Weighted Anderson clusters for the spin-(1, ½) Heisenberg dimerized J₁–J₂ chain

Each cell n ∈ ℤ has spins aₙ and bₙ of lengths 1 and ½ (ħ = 1), and

H = Σₙ [aₙ·bₙ + 0.75 bₙ·aₙ₊₁ + 0.25 (aₙ·aₙ₊₁ + bₙ·bₙ₊₁)].

Bound the ground-state energy per cell, e, by sharing each coupling among its copies in a finite cluster, equally and then optimally.

Gaps come from the printed, rounded bounds.

If the translates of K add up to H, then e is at least K's lowest level. All bounds are verified and rounded outwards. On the consecutive sites a₁, b₁, a₂, b₂ (written a₁…b₂), equal shares give

K = (1/2) (a₁·b₁ + a₂·b₂) + (3/4) b₁·a₂ + (1/4) (a₁·a₂ + b₁·b₂).

For total spin 1, with a₁ + b₁ and a₁ + b₁ + a₂ of lengths (½, ½), (3/2, ½), (½, 3/2) or (3/2, 3/2), the matrix is [[−59/144, 7√2/36, 7√2/36, √10/36], [7√2/36, −121/144, −1/36, 5√5/36], [7√2/36, −1/36, −121/144, 5√5/36], [√10/36, 5√5/36, 5√5/36, −59/144]]. The sectors of K begin at −(14 + √17)/16 ≈ −1.133 for total spin 0 (2 multiplets), −1.2423 for 1 (4), −0.553 for 2 (3) and 1.1875 for 3 (1). So e ≥ −1.243.

The lowest multiplet has ⟨a₁·b₁⟩ = −0.22 and ⟨a₂·b₂⟩ = −0.93. To first order, moving part of a positive coupling to a copy with a higher mean raises the level. Optimizing and rounding gives

K = 0.75 a₁·b₁ + 0.25 a₂·b₂ + 0.75 b₁·a₂ + 0.25 a₁·a₂ + 0.25 b₁·b₂.

For total spin 0, with a₁ + b₁ of length ½ or 3/2, the matrix is [[−53/48, √2/12], [√2/12, −31/48]]. The sectors of K begin at −(14 + √17)/16 ≈ −1.133 for total spin 0, −1.128 for 1, −0.803 for 2 and 1.1875 for 3. So e ≥ −1.133.

Matrix-product states of bond dimension χ give e ≤ −1.077 (χ = 2), −1.086 (χ = 4), −1.0920 (χ = 8), −1.0937 (χ = 16), −1.0942 (χ = 32) and −1.0944 (χ = 48). For 9 of the 15 clusters tried, picked by their results, the table has the lower bound with equal shares, that level's total spin, and the bound with optimized shares. A gap is the distance to −1.0944 as a fraction of |e| ≈ 1.0944.

cluster | spins | states | equal shares | total spin | gap | optimized | gap | time
a₁…b₂ | 4 | 36 | −1.243 | 1 | 14% | −1.133 | 3.5% | 0.02 s
a₁…a₃ | 5 | 108 | −1.152 | 0 | 5.3% | −1.122 | 2.5% | 0.03 s
a₁…b₃ | 6 | 216 | −1.198 | ½ | 9.5% | −1.115 | 1.9% | 0.05 s
a₁…a₄ | 7 | 648 | −1.126 | ½ | 2.9% | −1.110 | 1.4% | 0.2 s
a₁…b₄ | 8 | 1296 | −1.168 | 0 | 6.7% | −1.110 | 1.4% | 0.4 s
b₁…b₅ | 9 | 2592 | −1.262 | ½ | 15% | −1.108 | 1.2% | 0.8 s
a₁…a₅ | 9 | 3888 | −1.118 | 0 | 2.2% | −1.1034 | 0.82% | 0.9 s
a₁…b₅ | 10 | 7776 | −1.142 | ½ | 4.3% | −1.1020 | 0.69% | 3 s
b₁…b₆ | 11 | 15552 | −1.236 | 0 | 13% | −1.1019 | 0.69% | 8 s

So −1.1019 ≤ e ≤ −1.0944. The lower bound comes from the row b₁…b₆, by a separate certificate that is not printed. Optimized, a₁…b₃ already beats the −1.118 of nine spins with equal shares. The cluster b₁…b₅, which cuts a₁·b₁, a₁·a₂, b₀·b₁ on the left and b₅·a₆, a₅·a₆, b₅·b₆ on the right, leaves an optimized gap of 0.0136, which is 1.5 times the 0.0090 of a₁…a₅, which cuts b₀·a₁, a₀·a₁, b₀·b₁ on the left and a₅·b₅, a₅·a₆, b₄·b₅ on the right. On b₁…b₅ optimizing gains 0.154. With the rest kept equal, reweighting aₙ·bₙ alone recovers 2% of the unrounded gain; bₙ·aₙ₊₁ alone, 69%; aₙ·aₙ₊₁ and bₙ·bₙ₊₁ alone, 25% (separate gains need not add up).

On b₁…b₆, the rounded shares below, listed from left to right, prove e ≥ −1.106. This cluster's −1.1019 in the table above uses the shares before rounding. At the optimum, some state of the lowest level gives all copies of a term one mean. The means are uncertified.

term | copies' means at equal shares | new shares | common mean at the optimum | trial state
aₙ·bₙ | −0.93, −0.98, −0.95, −0.99, −1.00 | 0.2, 0.29, 0.32, 0.18, 0.01 | −0.827 | −0.852
bₙ·aₙ₊₁ | −0.99, −0.21, 0.22, −0.11, 0.27 | 0, 0.18, 0.23, 0.23, 0.11 | −0.349 | −0.298
aₙ·aₙ₊₁ | 0.05, −1.13, −0.15, −1.22 | 0.06, 0.08, 0.08, 0.03 | −0.088 | −0.112
bₙ·bₙ₊₁ | 0.22, 0.02, −0.02, 0.01, −0.04 | 0.01, 0.07, 0.06, 0.08, 0.03 | 0.035 | 0.035

Periodic rings have the uncertified energies per cell −1.1095 for 4 cells (below [−1.1019, −1.0944]), −1.0890 for 5 (above) and −1.0926 for 6 (above).

With coupling J on aₙ·aₙ₊₁ and bₙ·bₙ₊₁, the cluster a₁…b₂ has these rounded best shares. The upper bounds use χ ≤ 16.

J | equal-share bound | shares of aₙ·bₙ | e ≥ | e ≤
0.125 | −1.298 | 0.95, 0.05 | −1.173 | −1.161
0.375 | −1.28125 | 0.5, 0.5 | −1.28125 | −1.173
0.5 | −1.5 | 0.5, 0.5 | −1.5 | −1.295
0.75 | −2.110 | 0.5, 0.5 | −2.110 | −1.620